Bounds on BeHeH⁵⁺ (isosceles triangle with apex angle 90°, R = 2 bohr) carried over from other molecules

Two electrons move in the continuum around fixed nuclei: Be and He are each a distance R from H, at an angle of 90°, where R = 2. In atomic units Ĥ = h₁ + h₂ + 1/r₁₂, with h = −∇²/2 − 4/r_Be − 1/r_H − 2/r_He. Energies omit the nuclear repulsion, 2/2 + 4/2 + 8/2.8284 ≈ 5.828. The point group is Cs, with Be at (1.03, 0, 0), H at (−0.63, −1.11, 0) and He at (−1.74, 0.55, 0). How well do certified results for other charges and sizes bound the energy E of its lowest singlet and triplet, with no new integral?

Bounds are rounded outwards (lower ones down, upper ones up), with L/κ and its weighted sum rounded down and the cost of missing charge up. Percentages come from the printed numbers.

Let another molecule have the certified lower bound L, and fit on some of these centres when enlarged κ times. Scaling gives κT − ΣZ/r + 1/r₁₂ ≥ L/κ with its charges Z, where T is the kinetic energy. From a library of solved molecules of comparable charge and size, a linear program picks some, with weights w that use no more repulsion than Ĥ has (Σw ≤ 1), and leave a share t = 1 − Σwκ ≥ 0 of T. If charges totalling z are missing once w is rounded down, they and tT are bounded like a hydrogenic atom, which costs z²/t for singlets and 5z²/(8t) for triplets. Then E is at least Σ wL/κ less that cost. Each row names a molecule, its charges and the centres that it is put on, and κ is the first two centres' distance here over that in the molecule (rounded up if irrational).

singlets of diatomics | L | κ | Z at Be | Z at H | Z at He | L/κ | w
LiHe³⁺ (3, 2) on Be, H | −8.620 | 2/3 = 2/3 | 3 | 2 | 0 | −12.930 | 0.204
BeLi⁵⁺ (4, 3) on Be, H | −16.063 | 2/2.5 = 0.8 | 4 | 3 | 0 | −20.079 | 0.197
BeLi⁵⁺ (4, 3) on Be, He | −16.063 | 2.828427/2.5 ≈ 1.13138 | 4 | 0 | 3 | −14.198 | 0.394
BLi⁶⁺ (5, 3) on Be, He | −24.434 | 2.828427/2.5 ≈ 1.13138 | 5 | 0 | 3 | −21.597 | 0.102
B₂⁸⁺ (5, 5) on Be, He | −29.508 | 2.828427/2 ≈ 1.41422 | 5 | 0 | 5 | −20.866 | 0.102
weighted sum |  | 0.99901492 | 3.996 | 0.999 | 1.998 | −16.5186 | 0.999

With z = 0.004 + 0.001 + 0.002 and t = 0.00098508, E ≥ −16.5186 − 0.0498 = −16.5684.

singlets of up to three centres | L | κ | Z at Be | Z at H | Z at He | L/κ | w
LiHe₂⁵⁺ (3, 2, 2) on Be, H, He | −10.801 | 2/2 = 1 | 3 | 2 | 2 | −10.801 | 0.208
LiHe³⁺ (3, 2) on Be, H | −8.620 | 2/3 = 2/3 | 3 | 2 | 0 | −12.930 | 0.208
BeLi⁵⁺ (4, 3) on Be, He | −16.063 | 2.828427/2.5 ≈ 1.13138 | 4 | 0 | 3 | −14.198 | 0.111
BeLi⁵⁺ (4, 3) on Be, H | −16.677 | 2/2 = 1 | 4 | 3 | 0 | −16.677 | 0.055
BLi⁶⁺ (5, 3) on Be, He | −24.434 | 2.828427/2.5 ≈ 1.13138 | 5 | 0 | 3 | −21.597 | 0.416
weighted sum |  | 149685589/150000000 | 3.992 | 0.997 | 1.997 | −16.4137 | 0.998

With z = 0.008 + 0.003 + 0.003 and t = 314411/150000000, E ≥ −16.4137 − 0.0936 = −16.5073. From above, the library's best singlet trial function for this shape, that of BeH₂⁴⁺ (4, 1, 1) on Be, H, He, with κ = 1, has T ≤ 13.645, 1/r₁₂ ≤ 2.190 and Σ1/r ≥ 7.371 at Be, 1.005 at H and 0.709 at He, so E ≤ 13.645 + (2.190 − 4·7.371 − 1.005 − 2·0.709) ≤ −16.072.

triplets of diatomics | L | κ | Z at Be | Z at H | Z at He | L/κ | w
LiHe³⁺ (3, 2) on Be, H | −7.841 | 2/3 = 2/3 | 3 | 2 | 0 | −11.762 | 0.232
BeLi⁵⁺ (4, 3) on Be, He | −14.909 | 2.828427/2.5 ≈ 1.13138 | 4 | 0 | 3 | −13.178 | 0.124
BeLi⁵⁺ (4, 3) on Be, H | −15.518 | 2/2 = 1 | 4 | 3 | 0 | −15.518 | 0.178
Be₂⁶⁺ (4, 4) on Be, He | −18.805 | 2.828427/2.5 ≈ 1.13138 | 4 | 0 | 4 | −16.622 | 0.232
BLi⁶⁺ (5, 3) on Be, He | −19.815 | 2.828427/2.5 ≈ 1.13138 | 5 | 0 | 3 | −17.515 | 0.232
weighted sum |  | 37421929/37500000 | 3.992 | 0.998 | 1.996 | −15.0449 | 0.998

With z = 0.008 + 0.002 + 0.004 and t = 78071/37500000, E ≥ −15.0449 − 0.0589 = −15.1038.

triplets of up to three centres | L | κ | Z at Be | Z at H | Z at He | L/κ | w
LiH₂³⁺ (3, 1, 1) on Be, H, He | −6.935 | 2/2.5 = 0.8 | 3 | 1 | 1 | −8.669 | 0.044
LiHe₂⁵⁺ (3, 2, 2) on Be, H, He | −10.307 | 2/2 = 1 | 3 | 2 | 2 | −10.307 | 0.368
BH₂⁵⁺ (5, 1, 1) on Be, H, He | −16.747 | 2/2 = 1 | 5 | 1 | 1 | −16.747 | 0.218
BLi⁶⁺ (5, 3) on Be, He | −19.815 | 2.828427/2.5 ≈ 1.13138 | 5 | 0 | 3 | −17.515 | 0.333
weighted sum |  | 0.99794954 | 3.991 | 0.998 | 1.997 | −13.6578 | 0.963

With z = 0.009 + 0.002 + 0.003 and t = 0.00205046, E ≥ −13.6578 − 0.0598 = −13.7176. From above, the library's best triplet trial function for this shape, that of LiH₂³⁺ (3, 1, 1) on Be, H, He, with κ = 0.8, has T ≤ 5.197, 1/r₁₂ ≤ 0.436 and Σ1/r ≥ 3.462 at Be, 1.352 at H and 0.827 at He, so E ≤ 5.197/0.8² + (0.436 − 4·3.462 − 1.352 − 2·0.827)/0.8 ≤ −12.402.

Solving this system directly shows the losses. In brackets is each bound's distance from the direct upper bound, relative to the ionization energy (the ion's ground energy, from a separate trial function, less this level's upper bound: −9.209 + 16.075 = 6.866 for ¹A′, −9.209 + 12.844 = 3.635 for ³A′):

spin | direct enclosure | direct, without electron repulsion | carried lower bounds | carried upper bound
singlet | [−16.0758479, −16.0758277] | −18.466 (35%) | −16.5684 (7.2%), −16.5073 (6.3%) | −16.072 (0.056%)
triplet | [−12.844748, −12.844495] | −13.312 (13%) | −15.1038 (62%), −13.7176 (24%) | −12.402 (12%)

The carried bounds alone put the triplet at least 2.3544 above the singlet.